Frustrating spins 1/2 on a 13-site fragment of the triangular lattice

All 13 sites have spin s = 1/2. H = Σ J Sᵢ·Sⱼ over 22 bonds:
J = 1 on 1–3, 2–3, 3–4, 3–5, 4–7, 5–7, 6–7, 7–8, 7–9, 7–10, 9–11, 10–11, 11–12, 11–13
J = x on 1–2, 4–5, 4–6, 5–8, 6–9, 8–10, 9–10, 12–13
As x rises from 0, bound the first point x* at which the ground state's total spin changes.

Bounds are rounded outwards (lower ones down, upper ones up), and the intercepts and slopes of the states' lines are rounded up. Percentages come from the printed bounds.

Write H = A + xB. For x ≤ 0, Lieb–Mattis applies to the sublattices {1,2,4,5,6,8,9,10,12,13} and {3,7,11}, of spins 10×1/2 = 5 and 3×1/2 = 3/2, so S = 7/2. Let E be the lowest energy with S = 7/2, and F that of the other 6 sectors. Certified diagonalization (0.2 s) gives, at x = 0:
S | multiplets | energy ≥ | slope ⟨B⟩ ≤
1/2 | 429 | −4.275 | 1.445
3/2 | 572 | −4.537 | 1.694
5/2 | 429 | −4.749 | 1.844
7/2 | 208 | −4.922 | 1.934
9/2 | 65 | −2.576 | 1.955
11/2 | 12 | −0.105 | 1.995
13/2 | 1 | 3.499 | 2.001

Split B into solvable pieces, with S(…) summing spins:
  0.5 S₄·S(5,6) ≥ −0.5×(1/2)×(1 + 1) = −0.5; likewise S₅·S(4,8), S₉·S(6,10) and S₁₀·S(8,9)
  0.5 S₆·S(4,9) ≥ −0.5×(1/2)×(1 + 1) = −0.5; likewise S₈·S(5,10)
  S₁·S₂ ≥ −(1/2)×(1/2 + 1) = −0.75; likewise S₁₂·S₁₃
Pairs in several pieces get their full J: 2×0.5 = 1 on 4–5, 4–6 (and pairs equivalent by symmetry). So B ≥ −4×0.5 − 2×0.5 − 2×0.75 = −4.5. By Weyl, F ≥ −4.749 − 4.5x while E's state at x = 0 gives E ≤ −4.921 + 1.934x, so x* ≥ 0.172/6.434 ≥ 0.0267.

E and F are concave, so they lie above their chords and below their states' lines ⟨A⟩ + x⟨B⟩. The spin holds while one of E's lines is under F's chords, and has changed once one of F's lines is under E's chords. A coarse scan first finds the spin changed at x = 0.5, so start there.
x = 0.5: E ≥ −3.963 with line −4.911 + 1.9x, and F ≥ −4.315 (S = 3/2) with line −3.772 − 1.084x.
  −4.921 + 1.934x minus F's chord is −0.172 at 0 and 0.361 at 0.5, so x* ≥ 0.5×0.172/0.533 ≥ 0.16.
  −3.772 − 1.084x minus E's chord is 1.15 at 0 and −0.351 at 0.5, so x* ≤ 0.5×1.15/1.501 ≤ 0.39.
x = 0.3: E ≥ −4.344 with line −4.918 + 1.917x, and F ≥ −4.277 (S = 5/2) with line −4.507 + 0.769x.
  [0, 0.3] is safe: at worst, at 0.3, −4.342 < −4.277.
  −4.918 + 1.917x minus F's chord is −0.0659 at 0.3 and 0.3555 at 0.5, so x* ≥ 0.3 + 0.2×0.0659/0.4214 ≥ 0.331.
  −4.507 + 0.769x minus E's chord is 0.0677 at 0.3 and −0.1595 at 0.5, so x* ≤ 0.3 + 0.2×0.0677/0.2272 ≤ 0.360.
x = 0.37: E ≥ −4.2099 with line −4.9168 + 1.9108x, and F ≥ −4.2266 (S = 5/2) with line −4.4764 + 0.6755x.
  −4.9168 + 1.9108x minus F's chord is −0.06656 at 0.3 and 0.016796 at 0.37, so x* ≥ 0.3 + 0.07×0.06656/0.083356 ≥ 0.3558.
  −4.4764 + 0.6755x minus E's chord is 0.07025 at 0.3 and −0.016565 at 0.37, so x* ≤ 0.3 + 0.07×0.07025/0.086815 ≤ 0.3567.

So 0.3558 ≤ x* ≤ 0.3567. The width is 0.25% of the lower end, and Weyl's bound reached 7.5% of that end. To first order in x, S = 1/2 would cross at (−4.275 + 4.922)/(1.934 − 1.445) ≈ 1.32. Classical spins start to cant near 0.333. Further diagonalization finds a ground state with S = 5/2 at x = 0.358; S = 3/2 at x = 0.5; S = 1/2 at x = 1, 1.5, 2, 3, 5 and 10.